Which operators carry a lower bound: 7 electrons in 6 orbitals of CH₃S···CH₃···H with C1 2.04 Å from S and 1.76 Å from H10

The reacting complex CH₃S···CH₃···H, with C1 2.04 Å from S and 1.76 Å from H10, in a straight line. Bond lengths in Å: C1–H3 1.08. We keep 7 electrons in 6 localized ROHF/cc-pVDZ orbitals of the doublet, and freeze the other 28. Filled in the mean field: 1 = σ(C1–H3), 2 = σ(C1–S), 3 = p(S). Half filled: 4 = s(H10). Empty: 5 = σ*(C1–S), 6 = σ*(C1–H3).

Let a_p and b_p remove an up and a down electron from orbital p, and E_pq = a_p†a_q + b_p†b_q. Then H = Σ h_pq E_pq + ½ Σ (pq|rs) (E_pq E_rs − δ_qr E_ps) is defined by these rounded integrals, with h_pq = h_qp and (pq|rs) = (qp|rs) = (rs|pq). Any others are set to zero. That can drop small repulsion integrals. With that and the rounding, this H is only a model of the active space. Energies are in millihartree.
h11 = −2853, h22 = −2697, h33 = −2111, h44 = −1740, h55 = −2187, h66 = −1928, h12 = −131, h13 = −30, h14 = 65, h15 = −39, h16 = −163, h23 = −22, h24 = −66, h25 = −155, h26 = −36, h34 = −4, h35 = 4, h36 = −8, h45 = 145, h46 = −10, h56 = −27
(11|11) = 701, (11|22) = 368, (11|33) = 220, (11|44) = 284, (11|55) = 405, (11|66) = 636, (22|22) = 510, (22|33) = 360, (22|44) = 230, (22|55) = 463, (22|66) = 361, (33|33) = 467, (33|44) = 156, (33|55) = 330, (33|66) = 217, (44|44) = 565, (44|55) = 257, (44|66) = 268, (55|55) = 481, (55|66) = 402, (66|66) = 633
(12|12) = 18, (14|14) = 10, (15|15) = 23, (16|16) = 151, (23|23) = 21, (24|24) = 29, (25|25) = 122, (26|26) = 11, (35|35) = 14, (45|45) = 31, (56|56) = 21
(11|12) = 15, (11|13) = −7, (11|14) = −45, (11|15) = −4, (11|16) = 4, (11|23) = 12, (11|24) = −8, (11|25) = 118, (11|26) = 16, (11|36) = 7, (11|46) = 6, (22|12) = 27, (22|13) = 6, (22|14) = −13, (22|15) = 21, (22|16) = 62, (22|24) = 49, (22|25) = 27, (22|26) = 11, (22|45) = −39, (22|56) = 13, (33|12) = 12, (33|14) = −8, (33|15) = 13, (33|16) = 14, (33|24) = 54, (33|25) = −75, (33|36) = −6, (33|45) = −50, (33|56) = 9, (44|12) = −18, (44|14) = 31, (44|15) = −12, (44|16) = 17, (44|24) = −73, (44|25) = 32, (44|45) = 84, (44|46) = −6, (44|56) = −14, (55|12) = 17, (55|14) = −14, (55|15) = 10, (55|16) = 89, (55|24) = 28, (55|25) = 69, (55|26) = 7, (55|45) = −26, (55|56) = 4, (66|12) = 11, (66|13) = −6, (66|14) = −40, (66|15) = −5, (66|16) = −11, (66|23) = 8, (66|24) = −5, (66|25) = 118, (66|26) = 13, (66|36) = 8, (66|46) = 10
(12|14) = −5, (12|15) = 18, (12|16) = 4, (12|23) = 5, (12|24) = 8, (12|25) = 6, (12|26) = 11, (12|45) = −6, (12|56) = 15, (14|24) = −8, (14|25) = −6, (14|45) = 8, (15|24) = 6, (15|26) = 13, (15|45) = −5, (15|56) = 20, (16|23) = −4, (16|25) = 46, (16|46) = −17, (16|56) = −6, (23|34) = 6, (23|35) = −16, (24|25) = −24, (24|45) = −27, (24|56) = 6, (25|26) = 6, (25|36) = 4, (25|45) = 18, (26|56) = 14, (34|35) = −5, (45|56) = −5

E₀ is the lowest energy of this finite-basis H for 7 electrons with total spin 1/2. ⟨H⟩ is linear in the moments γ_pq = ⟨E_pq⟩ and Γ(pq|rs) = ⟨E_pq E_rs⟩ − δ_qr γ_ps, the spin-free one- and two-electron reduced density matrices (RDMs). As H is real, we can take the state to be real, with γ_pq = γ_qp and Γ(pq|rs) = Γ(rs|pq) = Γ(qp|sr). Minimizing ⟨H⟩ over all values of the moments that meet a chosen set of necessary conditions is a semidefinite program, and gives a lower bound (the variational 2-RDM method, or bootstrap).

Our operators are the excitations E_pq, the triplet excitations M_pq = √6 b_p†a_q, the singlet pairs S_pq = b_q a_p + b_p a_q, the triplet pairs T_pq = √6 a_q a_p, the hole pairs S† and T†, and c_p = √2 a_p and c†. The square roots only clear fractions. Averaging a state over all directions of its spin leaves γ and Γ unchanged, so we always do so, for trial states too. Then γ and Γ determine the averages of our operators' products. Normal ordering gives
⟨E_pq†E_rs⟩ = δ_pr γ_qs + Γ(qp|rs)
⟨M_pq†M_rs⟩ = 3δ_pr γ_qs − Γ(qp|rs) − 2Γ(qs|rp)
⟨S_pq†S_rs⟩ = Γ(pr|qs) + Γ(ps|qr)
⟨T_pq†T_rs⟩ = Γ(pr|qs) − Γ(ps|qr)
For holes, add 2δ_pq w_rs + 2δ_rs w_pq − δ_ps w_rq − δ_rq w_ps to each Γ(pq|rs), where w = δ − γ.

The N-representability conditions that we impose are:
- Sum rules, two for the number of electrons and one for the total spin: R = Σ γ_pp − 7, R_pq = Σ_r Γ(pq|rr) − 6γ_pq and V = Σ Γ(pq|qp) + 12 are zero.
- Box bounds: 0 ≤ γ_pp ≤ 2, 0 ≤ Γ(pp|qq) ≤ 4, and any other γ is within ±1 and Γ within ±2.
- ⟨A†A⟩ ≥ 0 for each single operator A above.
- The square O†O has ⟨O†O⟩ ≥ 0 for every real combination O of the operators in a chosen basis, so that their moment matrix ⟨A†B⟩ is positive semidefinite. It has a block for each type of operator, and the constant 1 counts as type E. Complete blocks give the P (S, T), Q (S†, T†) and G (E, M) conditions.

This H is small enough to diagonalize, so we do that first. To make a trial state, we take the main kets of the exact lowest state, and optimize and round their amplitudes. This trial state, which we don't normalize, gives an upper bound. In its kets, pq creates the singlet pair a_p†b_q† + a_q†b_p†, pp creates a_p†b_p†, and a lone p creates a_p†.
ψ = 200|11 22 33 4⟩ − 23|11 33 55 4⟩ − 17|22 33 66 4⟩ − 13|11 33 45 2⟩ − 6|11 33 44 5⟩ − 5|11 25 33 4⟩ + 5|11 33 44 2⟩ + 5|11 33 55 2⟩ − 3|11 22 44 3⟩ + 3|12 33 56 4⟩ − 3|16 25 33 4⟩ + 3|22 33 45 1⟩ − 3|22 33 55 4⟩ − 3|22 33 66 1⟩ − 2|11 22 35 4⟩ − 2|11 22 55 4⟩ − 2|12 33 55 4⟩ + 2|15 33 44 2⟩ + 2|33 55 66 4⟩
Its energy is U ≈ −10404.811, and its correlation energy, counted from its first ket, is 36. The orbitals hold 1.98, 1.96, 2.00, 1.00, 0.04 and 0.02 electrons. By the gap we mean U minus the lower bound, and by a gain or loss a rise or fall of the lower bound. We also use E₀ to judge our progress and decide when to stop.

We start with all 157 operators in the basis. The bound is then −10410.05, and the gap is 5.24. Adding the T1 and T2 conditions as well, ⟨O†O + OO†⟩ ≥ 0 for every cubic O, would leave 1.033. The question is which of our operators the bound needs, if we let the gap grow to a limit of about 26. Choices are made before rounding, and ties or very near ties are broken arbitrarily. Gains, losses and computed bounds follow from the rounded gaps, so a very small gain or loss shows as zero. Moments, matrix entries, weights and other diagnostics are each rounded from unrounded values, so they can disagree in the last digits, or show as zero when small. Numbers are computed in floating point unless they are called proved. Proved bounds are rounded outwards, and the windows between them come from the printed numbers, as do percentages. By the minimizer we mean the optimal moments, taken near their analytic centre if they aren't unique.

Leaving aside the smallest blocks:
block | operators | gap without it | gap with no other block
E | 37 | 45.9 | 50.6
M | 36 | 9.75 | 1275
S | 21 | 6.69 | 3868
S† | 21 | 9.47 | 3490
T | 15 | 5.29 | 8941
T† | 15 | 5.37 | 8678

The dual solution is a certificate: it writes ⟨H⟩ as the bound plus nonnegative terms, such as weighted squares. A term's slack is its value in ψ, so the slacks add up to the gap and show where the bound, or ψ, falls short. In a tight certificate, an operator's square can therefore have a large weight only if the operator nearly annihilates ψ. A certificate's split into squares isn't unique, so squares that we quote in different places can come from different splits.

These are some of the certificate's main squares:
weight | operator | slack
407 | E16 + 0.14 E55 + 0.14 E11 − 0.45 + … | 0.4
198 | E66 + 0.98 E11 + 0.46 E25 − 2.1 + … | 0.4
96 | M25 − 0.12 M52 + 0.11 M16 − 0.11 M15 + … | 0.7
91 | E44 + 0.56 E45 − 0.45 E24 − 0.34 E22 + … | 0.3
69 | E25 + 0.54 E22 + 0.54 E55 − 1.06 + … | 0.3
63 | S11† + 0.24 S22† + 0.15 S12† + 0.09 S66† + … | 0.1
56 | M16 + 0.65 M66 + 0.61 M11 + 0.26 M15 + … | 0.4
Since E16 takes an electron from the nearly empty σ*(C1–H3), it nearly annihilates ψ, and its square averages to only 0.018 there.
The sum E11 + E66 counts the electrons in σ(C1–H3) and σ*(C1–H3) together, and that number fluctuates much less than its parts: its variance is 0.0019 in ψ, against 0.032 for E66 alone.
To see why M25 and M52 go together, note that M25|11 33 55 4⟩ = −M52|11 22 33 4⟩. These kets have amplitudes −23 and 200 in ψ, so they cancel in M25 − 0.12 M52. Its square averages to 0.019 in ψ, against 0.10 for M25 alone.

Losses from leaving out sum rules instead: the R_pp → 0.05; the other R_pq → 0.00; the spin rules → 1.06; all but R → 1.25.

We first remove the whole of blocks T, c and c†, which leaves a gap of 5.29. We then try removing each operator in turn, and drop E13, E33, E34, M13, M34, M36, M43, M63, S26, S33, S35, S36, S46, S13†, T12†, T14† and T36†, which add little. That leaves a gap of 5.42. From here we remove one operator at a time. Removing an operator is like adding an infinite ε to its diagonal entry in the moment matrix. As ε grows, the bound falls at the rate Z, the operator's diagonal entry in the certificate's Gram matrix. But Z shrinks as other operators take over, at first over the range r = −Z/(dZ/dε). So Zr is a rough guide to the loss. It is usually too low, and far too low if the others can't take over fully. One extra solve gives Z and r for every operator, from the interior-point solver's Hessian on the central path at a barrier weight of gap/200. The first time, we try every removal by solving again. After that we try the four with the least Zr, five at random, and those that lost least when last tried. We take the one that loses least, and the tables show it with a random sample of the others that we tried.

Next we remove these, with the gap after each: T56† → 5.42; T46† → 5.43; S23 → 5.44; S24 → 5.44; M23 → 5.46; S16 → 5.47; E43 → 5.49; M65 → 5.50; S13 → 5.52; S15 → 5.54; M12 → 5.56; T45† → 5.58; M32 → 5.61; M53 → 5.64; M56 → 5.67; S46† → 5.71; M51 → 5.75; M26 → 5.78; S26† → 5.82; M62 → 5.86; E53 → 5.92; S12 → 5.98; M33 → 6.04; S56 → 6.09; M21 → 6.14; M46 → 6.21; M35 → 6.26.

With 86 operators left, the gap is 6.26. We try 10 removals, and show 5.
operator | Z | r | Zr | loss
E35 | 27 | 0.017 | 0.46 | 0.23
M45 | 1.0 | 0.047 | 0.047 | 0.07
S34 | 0.10 | 1.0 | 0.10 | 0.06
S33† | 81 | 0.042 | 3.4 | 72.0
T13† | 2.7 | 0.022 | 0.059 | 0.09
We remove S34, which takes a singlet pair from p(S) and s(H10).
The new minimizer has Γ(34|44) = 0.06 (0.01 in ψ; coefficient 0 in ⟨H⟩) and Γ(44|45) = −0.015 (−0.006 in ψ; coefficient 168 in ⟨H⟩, counting every term with this moment). For A = S44, B = S45 and C = S34,
⟨A†A⟩ = 2Γ(44|44) = 0.0263
⟨A†B⟩ = 2Γ(44|45) = −0.0298, ⟨B†B⟩ = Γ(44|55) + Γ(45|54) = 0.045
⟨A†C⟩ = 2Γ(34|44) = 0.128, ⟨B†C⟩ = Γ(34|45) + Γ(35|44) = −0.036, ⟨C†C⟩ = Γ(33|44) + Γ(34|43) = 1.00
So O = A + 0.5B − 0.1C has ⟨O†O⟩ = −0.0043, against 0.0073 in ψ.

With 85 operators left, the gap is 6.32. We try 8 removals.
operator | Z | r | Zr | loss
M24 | 1.0 | 0.045 | 0.045 | 0.06
M44 | 0.73 | 1.5 | 1.1 | 1.66
M45 | 1.0 | 0.047 | 0.047 | 0.06
S25 | 4.9 | 0.012 | 0.059 | 0.09
S12† | 18 | 0.012 | 0.22 | 0.82
S36† | 7.7 | 0.012 | 0.092 | 0.07
T13† | 2.3 | 0.024 | 0.055 | 0.07
T16† | 31 | 0.0094 | 0.29 | 0.46
We remove M45, which moves an electron from σ*(C1–S) to s(H10) and flips its spin.
The new minimizer has Γ(55|55) = 0.042 (0.028 in ψ). For A = M55, B = M14, C = M45 and D = M54,
⟨A†A⟩ = 3γ55 − 3Γ(55|55) = 0.0173
⟨A†B⟩ = −Γ(14|55) − 2Γ(15|54) = 0.0181, ⟨B†B⟩ = 3γ44 − 2Γ(11|44) − Γ(14|41) = 0.0399
⟨A†C⟩ = −3Γ(45|55) = 0.0157, ⟨B†C⟩ = −3Γ(14|54) = 0.0034, ⟨C†C⟩ = 3γ55 − 2Γ(44|55) − Γ(45|54) = 0.051
⟨A†D⟩ = 3γ45 − 3Γ(45|55) = −0.095, ⟨B†D⟩ = −Γ(14|45) − 2Γ(15|44) = 0.089, ⟨C†D⟩ = −3Γ(45|45) = 0.006, ⟨D†D⟩ = 3γ44 − 2Γ(44|55) − Γ(45|54) = 2.92
So O = A − 0.5B − 0.3C + 0.05D has ⟨O†O⟩ = −0.0015, against 0.034 in ψ.

Next we remove T13†, which leaves a gap of 6.43.

With 83 operators left, the gap is 6.43. We try 12 removals, and show 6.
operator | Z | r | Zr | loss
E23 | 1.6 | 0.041 | 0.066 | 0.36
M16 | 46 | 0.011 | 0.51 | 1.47
M64 | 0.033 | 2.1 | 0.069 | 0.07
S14 | 0.14 | 0.65 | 0.091 | 0.11
S36† | 8.0 | 0.013 | 0.10 | 0.09
T23† | 20 | 0.0081 | 0.16 | 0.17
We remove M64, which moves an electron from s(H10) to σ*(C1–H3) and flips its spin.

With 82 operators left, the gap is 6.50. We try 10 removals, and show 7.
operator | Z | r | Zr | loss
E23 | 1.6 | 0.041 | 0.066 | 0.36
E26 | 44 | 0.0090 | 0.40 | 3.44
E51 | 0.20 | 1.4 | 0.28 | 0.40
M24 | 1.2 | 0.049 | 0.059 | 0.08
S22 | 0.10 | 1.5 | 0.15 | 0.33
S25 | 5.2 | 0.013 | 0.068 | 0.11
S36† | 7.9 | 0.013 | 0.10 | 0.09
We remove M24, which moves an electron from s(H10) to σ(C1–S) and flips its spin.

Next we remove these, with the gap after each: S36† → 6.68; S15† → 6.77.

With 79 operators left, the gap is 6.77. We try 13 removals, and show 6.
operator | Z | r | Zr | loss
E42 | 1.6 | 0.90 | 1.4 | 9.03
M15 | 1.9 | 0.036 | 0.068 | 0.16
M22 | 3.5 | 0.029 | 0.10 | 0.07
S25 | 4.6 | 0.015 | 0.069 | 0.12
S14† | 22 | 0.018 | 0.40 | 0.37
T25† | 21 | 0.028 | 0.59 | 0.71
We remove M22, which flips the spin in σ(C1–S).
The new minimizer has Γ(12|21) = −1.931 (−1.943 in ψ; coefficient 18 in ⟨H⟩). For A = M11, B = M22 and C = M42,
⟨A†A⟩ = 3γ11 − 3Γ(11|11) = 0.006
⟨A†B⟩ = −Γ(11|22) − 2Γ(12|21) = −0.0147, ⟨B†B⟩ = 3γ22 − 3Γ(22|22) = 0.019
⟨A†C⟩ = −Γ(11|24) − 2Γ(12|41) = −0.01, ⟨B†C⟩ = −3Γ(22|24) = 0.14, ⟨C†C⟩ = 3γ22 − 2Γ(22|44) − Γ(24|42) = 2.92
So O = A + 0.8B − 0.03C has ⟨O†O⟩ = −0.0089, against 0.021 in ψ.

Next we remove these, with the gap after each: M15 → 6.97; S56† → 7.09; M14 → 7.22; M41 → 7.33; S25 → 7.46.

With 73 operators left, the gap is 7.46. We try 10 removals, and show 6.
operator | Z | r | Zr | loss
E26 | 50 | 0.055 | 2.8 | 8.56
E44 | 169 | 0.017 | 2.9 | 175.3
M54 | 0.051 | 2.2 | 0.11 | 0.16
M55 | 3.0 | 0.068 | 0.20 | 0.14
S45 | 6.4 | 0.016 | 0.10 | 0.09
T23† | 16 | 0.0092 | 0.15 | 0.13
We remove S45, which takes a singlet pair from s(H10) and σ*(C1–S).
The new minimizer has Γ(45|45) = −0.010 (0.001 in ψ; coefficient 31 in ⟨H⟩) and Γ(44|45) = −0.012 (−0.006 in ψ; coefficient 168 in ⟨H⟩). For A = S44, B = S55, C = S45 and D = S22,
⟨A†A⟩ = 2Γ(44|44) = 0.0204
⟨A†B⟩ = 2Γ(45|45) = −0.0200, ⟨B†B⟩ = 2Γ(55|55) = 0.092
⟨A†C⟩ = 2Γ(44|45) = −0.0248, ⟨B†C⟩ = 2Γ(45|55) = −0.013, ⟨C†C⟩ = Γ(44|55) + Γ(45|54) = 0.039
⟨A†D⟩ = 2Γ(24|24) = 0.006, ⟨B†D⟩ = 2Γ(25|25) = −0.504, ⟨C†D⟩ = 2Γ(24|25) = 0.059, ⟨D†D⟩ = 2Γ(22|22) = 3.89
So O = A + 0.7B + 0.6C + 0.1D has ⟨O†O⟩ = −0.013, against 0.0068 in ψ.

With 72 operators left, the gap is 7.55. We try 10 removals, and show 8.
operator | Z | r | Zr | loss
E23 | 2.0 | 0.041 | 0.082 | 0.51
M25 | 58 | 0.064 | 3.7 | 3.91
M54 | 0.055 | 2.2 | 0.12 | 0.16
M55 | 3.0 | 0.069 | 0.21 | 0.13
S16† | 9.4 | 0.010 | 0.094 | 0.16
S33† | 76 | 0.041 | 3.1 | 71.9
T15† | 3.0 | 0.039 | 0.12 | 0.15
T23† | 16 | 0.0092 | 0.15 | 0.14
We remove M55, which flips the spin in σ*(C1–S).
The new minimizer has Γ(55|55) = 0.049 (0.028 in ψ). For A = M55, B = M16 and C = M61,
⟨A†A⟩ = 3γ55 − 3Γ(55|55) = 0
⟨A†B⟩ = −2Γ(15|56) − Γ(16|55) = 0.013, ⟨B†B⟩ = 3γ66 − 2Γ(11|66) − Γ(16|61) = 0.059
⟨A†C⟩ = −2Γ(15|56) − Γ(16|55) = 0.01, ⟨B†C⟩ = −3Γ(16|16) = 0.57, ⟨C†C⟩ = 3γ11 − 2Γ(11|66) − Γ(16|61) = 5.93
So O = A − 0.8B + 0.08C has ⟨O†O⟩ = −0.016, against 0.033 in ψ.

Next we remove these, with the gap after each: S16† → 7.80; T15† → 7.91.

With 69 operators left, the gap is 7.91. We try 11 removals, and show 7.
operator | Z | r | Zr | loss
E46 | 29 | 0.017 | 0.49 | 42.8
M42 | 0.060 | 2.1 | 0.13 | 0.27
M61 | 0.48 | 1.1 | 0.53 | 1.68
S34† | 26 | 0.0049 | 0.13 | 0.48
S55† | 0.78 | 1.7 | 1.3 | 29.6
T23† | 18 | 0.012 | 0.22 | 0.09
T25† | 26 | 0.029 | 0.75 | 0.71
We remove T23†, which puts a triplet pair into σ(C1–S) and p(S). That makes the constant matter more: its loss rises from 45.2 to 215.3.
The new minimizer has γ34 = 0.08 (0.01 in ψ; coefficient −8 in ⟨H⟩). For A = T23†, B = T35† and C = T24†,
⟨A†A⟩ = 6 − 3γ22 − 3γ33 + Γ(22|33) − Γ(23|32) = 0
⟨A†B⟩ = 3γ25 + Γ(23|35) − Γ(25|33) = −0.007, ⟨B†B⟩ = 6 − 3γ33 − 3γ55 + Γ(33|55) − Γ(35|53) = 0.014
⟨A†C⟩ = −3γ34 + Γ(22|34) − Γ(23|42) = −0.013, ⟨B†C⟩ = Γ(23|45) − Γ(25|43) = −0.018, ⟨C†C⟩ = 6 − 3γ22 − 3γ44 + Γ(22|44) − Γ(24|42) = 0.06
So O = A + 0.6B + 0.3C has ⟨O†O⟩ = −0.012, against 0.0040 in ψ.

With 68 operators left, the gap is 8.00. We try 10 removals, and show 6.
operator | Z | r | Zr | loss
E32 | 23 | 0.044 | 1.0 | 10.09
M42 | 0.063 | 2.1 | 0.13 | 0.27
M54 | 0.032 | 2.5 | 0.080 | 0.13
S23† | 43 | 0.021 | 0.90 | 25.2
T34† | 4.1 | 0.043 | 0.18 | 0.09
T35† | 3.6 | 0.038 | 0.14 | 0.09
We remove T35†, which puts a triplet pair into p(S) and σ*(C1–S). That makes the constant matter more: its loss rises from 215.3 to 290.4.
The new minimizer has γ45 = −0.040 (−0.009 in ψ; coefficient 290 in ⟨H⟩). For A = T34† and B = T35†,
⟨A†A⟩ = 6 − 3γ33 − 3γ44 + Γ(33|44) − Γ(34|43) = 0.005
⟨A†B⟩ = −3γ45 + Γ(33|45) − Γ(34|53) = 0.022, ⟨B†B⟩ = 6 − 3γ33 − 3γ55 + Γ(33|55) − Γ(35|53) = 0.017
So O = A − 0.8B has ⟨O†O⟩ = −0.019, against 0.0003 in ψ.

Next we remove these, with the gap after each: T34† → 8.09; M54 → 8.21.

With 65 operators left, the gap is 8.21. We try 12 removals, and show 8.
operator | Z | r | Zr | loss
E12 | 31 | 0.058 | 1.8 | 8.33
E35 | 32 | 0.021 | 0.67 | 0.18
E44 | 216 | 0.19 | 41 | 381
S14 | 0.19 | 0.83 | 0.16 | 0.18
S11† | 50 | 0.021 | 1.1 | 2.24
S24† | 8.6 | 0.017 | 0.15 | 24.4
T25† | 26 | 0.033 | 0.86 | 0.81
T26† | 2.9 | 0.17 | 0.49 | 0.39
We remove S14, which takes a singlet pair from σ(C1–H3) and s(H10).
The new minimizer has Γ(16|16) = −0.1927 (−0.167 in ψ; coefficient 151 in ⟨H⟩), Γ(16|46) = 0.031 (0.015 in ψ; coefficient −34 in ⟨H⟩), Γ(11|11) = 1.97, Γ(11|14) = 0.02, Γ(11|44) = 1.99, Γ(14|41) = −1.00 and Γ(66|66) = 0.0194. For O = S66 + 0.1 S11 − 0.07 S14,
⟨O†O⟩ = 2Γ(66|66) + 0.02Γ(11|11) + 0.0049[Γ(11|44) + Γ(14|41)] + 0.4Γ(16|16) − 0.28Γ(16|46) − 0.028Γ(11|14) = 0.0388 + 0.0394 + 0.0049 − 0.0771 − 0.0087 − 0.0006 = −0.0033, against 0.0029 in ψ.

With 64 operators left, the gap is 8.39. We try 11 removals, and show 7.
operator | Z | r | Zr | loss
E12 | 31 | 0.059 | 1.8 | 8.31
E35 | 32 | 0.021 | 0.67 | 0.18
M42 | 0.060 | 2.0 | 0.12 | 0.20
S11† | 49 | 0.019 | 0.93 | 2.19
S24† | 8.7 | 0.017 | 0.15 | 24.4
T16† | 44 | 0.017 | 0.75 | 0.62
T25† | 26 | 0.032 | 0.83 | 0.80
We remove E35, which moves an electron from σ*(C1–S) to p(S). That makes the constant matter more: its loss rises from 321 to 502.
The new minimizer has Γ(35|66) = −0.056 (0.00 in ψ; coefficient 0 in ⟨H⟩), γ55 = 0.049, γ66 = 0.02, Γ(35|53) = −0.049 and Γ(66|66) = 0.02. For O = E35 + 0.7 E66,
⟨O†O⟩ = [γ55 + Γ(35|53)] + 0.49[γ66 + Γ(66|66)] + 1.4Γ(35|66) = 0.000 + 0.020 − 0.078 = −0.058, against 0.016 in ψ.

With 63 operators left, the gap is 8.57. We try 10 removals, and show 8.
operator | Z | r | Zr | loss
1 | 2634 | 0.0045 | 12 | 502
E16 | 365 | 0.089 | 32 | 121.0
E24 | 65 | 0.12 | 7.8 | 16.36
E63 | 0.073 | 2.5 | 0.18 | 0.33
M42 | 0.059 | 2.1 | 0.12 | 0.21
S22 | 0.11 | 1.5 | 0.17 | 0.33
S23† | 36 | 0.011 | 0.40 | 90.0
S24† | 7.5 | 0.019 | 0.14 | 24.3
We remove M42, which moves an electron from σ(C1–S) to s(H10) and flips its spin.
The new minimizer has Γ(25|25) = −0.256 (−0.224 in ψ; coefficient 122 in ⟨H⟩) and Γ(24|45) = 0.15 (0.10 in ψ; coefficient −54 in ⟨H⟩). For A = M25, B = M52, C = M44 and D = M42,
⟨A†A⟩ = 3γ55 − 2Γ(22|55) − Γ(25|52) = 0.1271
⟨A†B⟩ = −3Γ(25|25) = 0.7694, ⟨B†B⟩ = 3γ22 − 2Γ(22|55) − Γ(25|52) = 5.84
⟨A†C⟩ = −2Γ(24|45) − Γ(25|44) = −0.304, ⟨B†C⟩ = −2Γ(24|45) − Γ(25|44) = −0.304, ⟨C†C⟩ = 3γ44 − 3Γ(44|44) = 2.97
⟨A†D⟩ = −3Γ(24|25) = −0.111, ⟨B†D⟩ = −2Γ(22|45) − Γ(24|52) = 0.11, ⟨C†D⟩ = 3γ24 − 3Γ(24|44) = −0.01, ⟨D†D⟩ = 3γ22 − 2Γ(22|44) − Γ(24|42) = 2.90
So O = A − 0.13B + 0.1C + 0.04D has ⟨O†O⟩ = −0.0029, against 0.011 in ψ.

Next we remove these, with the gap after each: S44 → 8.93; S22 → 9.18; S55 → 9.39; S66 → 9.43; S11 → 9.43; T26† → 9.61.

With 56 operators left, the gap is 9.61. We try 9 removals, and show 6.
operator | Z | r | Zr | loss
E61 | 5.3 | 1.7 | 9.0 | 13.87
M16 | 68 | 0.053 | 3.6 | 2.87
S14† | 28 | 0.024 | 0.67 | 0.42
S34† | 26 | 0.0060 | 0.16 | 44.5
T16† | 6.4 | 0.016 | 0.10 | 0.12
T24† | 2.3 | 0.062 | 0.14 | 0.25
We remove T16†, which puts a triplet pair into σ(C1–H3) and σ*(C1–H3).
The new minimizer has γ55 = 0.052 (0.039 in ψ) and γ66 = 0.023 (0.017 in ψ). For A = T25† and B = T16†,
⟨A†A⟩ = 6 − 3γ22 − 3γ55 + Γ(22|55) − Γ(25|52) = 0.004
⟨A†B⟩ = Γ(12|65) − Γ(15|62) = −0.0109, ⟨B†B⟩ = 6 − 3γ11 − 3γ66 + Γ(11|66) − Γ(16|61) = 0.007
So O = A + 0.9B has ⟨O†O⟩ = −0.010, against 0.020 in ψ.

With 55 operators left, the gap is 9.73. We try 11 removals, and show 7.
operator | Z | r | Zr | loss
E24 | 66 | 0.16 | 11 | 18.18
E54 | 2.4 | 1.5 | 3.6 | 7.65
E65 | 10 | 0.13 | 1.3 | 42.8
E66 | 316 | 0.073 | 23 | 1317
S11† | 50 | 0.024 | 1.2 | 4.09
S12† | 4.3 | 0.050 | 0.22 | 0.75
T24† | 2.4 | 0.061 | 0.15 | 0.28
We remove T24†, which puts a triplet pair into σ(C1–S) and s(H10).
The new minimizer has γ45 = −0.042 (−0.009 in ψ; coefficient 290 in ⟨H⟩) and γ55 = 0.051 (0.039 in ψ). For A = T25† and B = T24†,
⟨A†A⟩ = 6 − 3γ22 − 3γ55 + Γ(22|55) − Γ(25|52) = 0
⟨A†B⟩ = −3γ45 + Γ(22|45) − Γ(24|52) = 0.030, ⟨B†B⟩ = 6 − 3γ22 − 3γ44 + Γ(22|44) − Γ(24|42) = 0.052
So O = A − 0.5B has ⟨O†O⟩ = −0.017, against 0.013 in ψ.

Next we remove these, with the gap after each: T25† → 10.01; E63 → 10.32; S14† → 10.78; S12† → 11.40; M66 → 11.99; E51 → 12.86.

With 48 operators left, the gap is 12.86. We try 17 removals, and show 6.
operator | Z | r | Zr | loss
E31 | 26 | 0.083 | 2.2 | 50.8
E42 | 2.6 | 1.5 | 3.9 | 34.3
E62 | 0.21 | 2.5 | 0.53 | 1.04
E64 | 0.87 | 3.4 | 3.0 | 6.18
M61 | 1.0 | 3.3 | 3.3 | 4.70
S33† | 62 | 0.078 | 4.8 | 135.7
We remove E62, which moves an electron from σ(C1–S) to σ*(C1–H3).
The new minimizer has Γ(25|26) = −0.15 (0.00 in ψ; coefficient 12 in ⟨H⟩) and Γ(26|26) = −0.12 (0.00 in ψ; coefficient 11 in ⟨H⟩). For A = E26, B = E25, C = E52 and D = E62,
⟨A†A⟩ = γ66 + Γ(26|62) = 0.015
⟨A†B⟩ = γ56 + Γ(25|62) = 0.0199, ⟨B†B⟩ = γ55 + Γ(25|52) = 0.049
⟨A†C⟩ = Γ(25|26) = −0.155, ⟨B†C⟩ = Γ(25|25) = −0.249, ⟨C†C⟩ = γ22 + Γ(25|52) = 1.94
⟨A†D⟩ = Γ(26|26) = −0.123, ⟨B†D⟩ = Γ(25|26) = −0.155, ⟨C†D⟩ = Γ(25|62) = 0.03, ⟨D†D⟩ = γ22 + Γ(26|62) = 1.94
So O = A + 0.6B + 0.15C + 0.1D has ⟨O†O⟩ = −0.014, against 0.035 in ψ.

Next we remove M44, which leaves a gap of 15.23.

With 46 operators left, the gap is 15.23. We try 12 removals, and show 8.
operator | Z | r | Zr | loss
E23 | 4.5 | 0.043 | 0.19 | 16.5
E26 | 59 | 0.16 | 9.4 | 379
M31 | 1.5 | 0.32 | 0.48 | 3.12
S11† | 59 | 0.053 | 3.1 | 46.2
S22† | 32 | 0.057 | 1.8 | 25.6
S23† | 39 | 0.012 | 0.47 | 91.0
S24† | 11 | 0.024 | 0.26 | 24.3
S55† | 1.3 | 2.2 | 2.9 | 74.0
We remove M31, which moves an electron from σ(C1–H3) to p(S) and flips its spin.

Next we remove these, with the gap after each: M11 → 18.60; E41 → 22.52.

Every removal that we try now would take the gap past our limit, so we stop. A check of all the removals shows that the cheapest, of M61, would raise it to 27.54. We end with these 43 operators, for which the bound is −10427.33 and the gap is 22.52:
Block E: all but E13, E33, E34, E35, E41, E43, E51, E53, E62 and E63
Block M: M16, M25, M52, M61
Block S†: all but S12†, S13†, S14†, S15†, S16†, S26†, S36†, S46† and S56†

Losses don't add. Two operators that can stand in for each other lose more together than the sum, and two that need each other lose less. We try a random 40 of the 632 pairs that share an orbital or a block. These are the three that lose most relative to the sum, the two that lose least, and two more at random:
A | B | without A | without B | without both
1 | E44 | 709 | 967 | 1351
E21 | E24 | 78.2 | 81.2 | 190.3
E23 | E32 | 28.0 | 30.5 | 177.0
E26 | S66† | 379 | 24.2 | 455
E36 | E52 | 126.1 | 97.3 | 207.9
E65 | S25† | 112.8 | 65.2 | 233.2
S22† | S66† | 25.1 | 24.2 | 28.5

The sum-of-squares certificate for the conditions that we chose, rounded to rational numbers and verified in exact arithmetic, proves E₀ ≥ −10427.34. These are some of its main squares:
weight | operator | slack
314 | E16 + 0.2 E55 + 0.2 E25 − 0.17 + … | 1.4
278 | E11 + 0.94 E66 + 0.54 E25 − 2.66 + … | 1.9
100 | E25 + 0.64 E22 + 0.6 E55 − 1.31 + … | 1.0
64 | S11† + 0.22 S22† + 0.13 S66† + 0.1 S25† + … | 1.2
52 | M16 + 0.39 M25 − 0.12 M61 − 0.07 M52 | 0.6
30 | M25 − 0.14 M52 + … | 0.7
Since E25 puts an electron into the nearly full σ(C1–S), it nearly annihilates ψ, and its square averages to only 0.032 there.

With the trial state, we have proved −10427.34 ≤ E₀ ≤ −10404.81, a window of 22.53, or 63% of ψ's correlation energy. Our earlier diagonalization gave E₀ ≈ −10405.53, so the lower bound is off by 21.81 and the upper by 0.72.